Freezing one spin at a time: a lower bound for a 12-site piece of the triangular lattice in the Hubbard model

The sites, with one orbital each, lie on a triangular grid:

   1           2
 3   4   5   6   7   8
       9  10  11
            12

The 19 nearest-neighbour bonds are 3–4–5–6–7–8, 9–10–11–12, 1–3, 1–4, 2–6, 2–7, 4–9, 5–9, 5–10, 6–10, 6–11, 7–11 and 10–12. The Hamiltonian is H = −t Σ hᵢⱼ + U Σ nᵢ↑nᵢ↓, where hᵢⱼ = Σσ (c†ᵢσ cⱼσ + h.c.) hops along a bond. Here t = −1 and U = 4, so energies are in units of |t|.

We bound E₀, the lowest energy of this finite lattice model with 12 electrons, from below using only 12×12 matrices.

Bounds are rounded outwards (lower ones down, upper ones up), unless marked “about”. Gaps and percentages come from the printed numbers.

The one-electron levels are −2.073, −2, −1.767, −1 (twice), −0.763, −0.488, 0.308, 0.973, 1.581, 2.475 and 3.755, so 12 free electrons close a shell below a gap of 0.275. Minimizing the one-body part and the interaction separately gives about −17.21. From above, the best determinant found, with Sᶻ = 1, gives −6.579 and a Lanczos vector of spin 0 over 853,776 determinants gives E₀ ≤ −8.055, a correlation energy of 1.476.

Every multiplet has a state with six electrons of each spin. Write H = H↑ + H↓, where H↑ has the up spins' one-body terms and half of the interaction. The down electrons don't move in H↑ (a Falicov–Kimball model), so its minimum is found by freezing them on six sites, raising those by 2, and filling the lowest six levels. H↓ has the same minimum. There are 924 patterns, in 672 symmetry classes, and all were bounded in interval arithmetic in 0.03 s. These are the lowest eight and the highest two. A bond is cut if just one of its ends holds a frozen electron.

frozen on | equivalent patterns | bonds cut | moving electrons there | energy ≥
{1, 2, 6, 8, 9, 12} | 2 | 13 | 1.25 | −5.0024
{1, 2, 5, 8, 11, 12} | 2 | 13 | 1.23 | −4.9509
{1, 2, 8, 9, 11, 12} | 2 | 12 | 1.28 | −4.8930
{2, 4, 6, 8, 9, 12} | 1 | 13 | 1.30 | −4.8841
{1, 2, 5, 8, 9, 11} | 2 | 14 | 1.20 | −4.8647
{2, 4, 5, 8, 11, 12} | 1 | 13 | 1.27 | −4.8606
{1, 2, 5, 6, 8, 12} | 2 | 12 | 1.32 | −4.8315
{1, 2, 5, 8, 9, 12} | 2 | 12 | 1.33 | −4.8161
{5, 6, 9, 10, 11, 12} | 1 | 5 | 1.87 | −3.5694
{4, 5, 6, 10, 11, 12} | 1 | 8 | 1.65 | −3.5578

With {1, 2, 6, 8, 9, 12} frozen, the filled levels are −1.915, −1.472, −0.817, −0.743, −0.115 and 0.061, and the next is 1.339. Before rounding, the filled levels add up to the table's first energy, so E₀ ≥ 2×(−5.0024) = −10.0048. That closes 79% of the distance from −17.21 to the upper bound and leaves 132% of the correlation energy.

Nothing yet makes the frozen and the moving electrons share one density, as the two spins do at Sᶻ = 0 in any multiplet. Adding Σ wᵢ(nᵢ↑ − nᵢ↓) to H↑ and subtracting it from H↓ leaves H unchanged, and keeps the halves mirror images. A moving electron now pays wᵢ and a frozen one −wᵢ. The table gives mean densities per spin and site for the pattern above, each rounded on its own, and tuned values of w, with w₁ = 0.

equivalent sites | frozen | moving | trial state | w
1, 3 | 1/2 | 0.56 | 0.53 | 0
2 | 1 | 0.09 | 0.47 | −0.08
4 | 0 | 0.78 | 0.50 | 0.1
5 | 0 | 0.79 | 0.51 | 0.13
6 | 1 | 0.31 | 0.51 | 0.07
7 | 0 | 0.79 | 0.47 | −0.13
8 | 1 | 0.11 | 0.46 | −0.29
9 | 1 | 0.28 | 0.48 | −0.01
10 | 0 | 0.77 | 0.51 | 0.09
11 | 0 | 0.79 | 0.52 | −0.01
12 | 1 | 0.18 | 0.51 | −0.04

lowest patterns now | bonds cut | filled levels' sum ≥ | Σw over the pattern | energy ≥
{1, 4, 6, 8, 10, 11} | 13 | −4.6581 | −0.04 | −4.6181
{2, 4, 5, 9, 11, 12} | 11 | −4.5279 | 0.09 | −4.6179
{2, 4, 6, 7, 9, 12} | 12 | −4.7069 | −0.09 | −4.6169
{1, 3, 6, 7, 9, 12} | 14 | −4.7260 | −0.11 | −4.6160
{2, 4, 5, 8, 11, 12} | 13 | −4.8048 | −0.19 | −4.6148
{1, 2, 5, 7, 9, 10} | 12 | −4.6136 | 0 | −4.6136

So E₀ ≥ 2×(−4.6181) = −9.2362, and the gap shrinks by 39%, to 80% of the correlation energy. For other U and electron numbers N the same steps give:

U | N | a lowest pattern at w = 0 | bonds cut | E₀ ≥ | with tuned w | E₀ ≤ (determinant)
−4 | 12 | {1, 4, 5, 7, 10, 11} | 13 | −34.005 | −33.530 | −31.418
0.5 | 12 | {2, 5, 6, 8, 9, 12} | 11 | −16.044 | −15.709 | −15.615
2 | 12 | {1, 2, 6, 8, 9, 12} | 13 | −13.003 | −12.245 | −11.067
8 | 12 | {1, 2, 6, 8, 9, 12} | 13 | −6.399 | −5.950 | −3.450
16 | 12 | {1, 2, 5, 8, 9, 11} | 14 | −3.514 | −3.350 | −1.744
4 | 6 | {1, 3, 8} | 3 | −11.213 | −9.982 | −8.939
4 | 8 | {1, 2, 3, 8} | 5 | −12.664 | −11.468 | −9.632
4 | 10 | {1, 2, 3, 8, 12} | 7 | −12.728 | −11.346 | −8.919
4 | 14 | {1, 4, 6, 7, 8, 9, 12} | 13 | −5.024 | −4.746 | −2.534
4 | 16 | {1, 4, 5, 6, 7, 10, 11, 12} | 8 | 1.134 | 1.846 | 3.618
4 | 18 | {1, 3, 4, 5, 6, 7, 9, 10, 11} | 5 | 9.317 | 10.315 | 11.528